Moments of a positive wave function for a sextic potential in five dimensions

(a) A particle in five dimensions has H = −∇² + V with V = 4r⁶ + 4r⁴ + r² (ħ²/2m = 1). E₀ is its lowest energy with angular momentum ℓ = 3. Enclose E₀ by the method of Handy and Bessis, with no trial state.
(b) As in (a), with V = 4r⁶ + 8r⁴ + r².

Bounds are rounded outwards (lower ones down, upper ones up). Gaps and percentages come from the rounded numbers as printed.

(a) Writing ψ = r³Yf(r), with Y a spherical harmonic, makes f a radial function in 11 dimensions, with ∇²f = f″ + 10f′/r and weight r¹⁰.

The lowest eigenfunction f is positive, so μₙ = (r²ⁿ e^(−r⁴/2 − r²/2), f) are moments of a positive measure; set μ₀ = 1. Moving H onto the test function gives Eμₙ = (H(r²ⁿ e^(−r⁴/2 − r²/2)), f), which fixes each next moment.

Eμ₀ = 11μ₀ + 26μ₁ gives μ₁ = (E − 11)/26. Now μ₁ ≥ 0, that is E ≥ 11.

Eμ₁ = −22μ₀ + 15μ₁ + 34μ₂ gives μ₂ = (E² − 26E + 737)/884. By Cauchy–Schwarz, μ₀μ₂ − μ₁² ≥ 0, that is −E² + 9E + 1881 ≥ 0. Its real zeros are near −39.1 and 48.103. It is negative for E ≥ 48.2, so E₀ < 48.2.

Eμ₂ = −52μ₁ + 19μ₂ + 42μ₃ gives μ₃ = (E³ − 45E² + 2999E − 33451)/37128. By Cauchy–Schwarz, μ₁μ₃ − μ₂² ≥ 0, that is −E⁴ + 35E³ + 3562E² − 81169E − 1287803 ≥ 0. Its real zeros are near −52.8, −11.2, 33.124 and 65.9. It is negative on [11, 33.1], so E₀ > 33.1.

So 33.1 ≤ E₀ ≤ 48.2, a gap of 36% of the height above the bottom of the well. Numerically (uncertified) E₀ ≈ 41.92. On the same scale the lower bounds 11.0 and 33.1 miss it by 74% and 21%, and the upper by 15%.

(b) The lowest eigenfunction f is positive, so μₙ = (r²ⁿ e^(−r⁴/2 − r²), f) are moments of a positive measure; set μ₀ = 1. Moving H onto the test function gives Eμₙ = (H(r²ⁿ e^(−r⁴/2 − r²)), f), which fixes each next moment.

Eμ₀ = 22μ₀ + 23μ₁ gives μ₁ = (E − 22)/23. Now μ₁ ≥ 0, that is E ≥ 22.

Eμ₁ = −22μ₀ + 30μ₁ + 31μ₂ gives μ₂ = (E² − 52E + 1166)/713. By Cauchy–Schwarz, μ₀μ₂ − μ₁² ≥ 0, that is −4E² + 84E + 5907 ≥ 0. Its real zeros are near −29.3 and 50.337. It is negative for E ≥ 50.4, so E₀ < 50.4.

Eμ₂ = −52μ₁ + 38μ₂ + 39μ₃ gives μ₃ = (E³ − 90E² + 4754E − 79772)/27807. By Cauchy–Schwarz, μ₁μ₃ − μ₂² ≥ 0, that is −4E⁴ + 292E³ + 6175E² − 492932E + 690910 ≥ 0. Its real zeros are near −40.9, 1.43, 41.825 and 70.7. It is negative on [22, 41.8], so E₀ > 41.8.

So 41.8 ≤ E₀ ≤ 50.4, a gap of 19% of the height above the bottom of the well. Numerically (uncertified) E₀ ≈ 46.37. On the same scale the lower bounds 22.0 and 41.8 miss it by 53% and 9.9%, and the upper by 8.7%.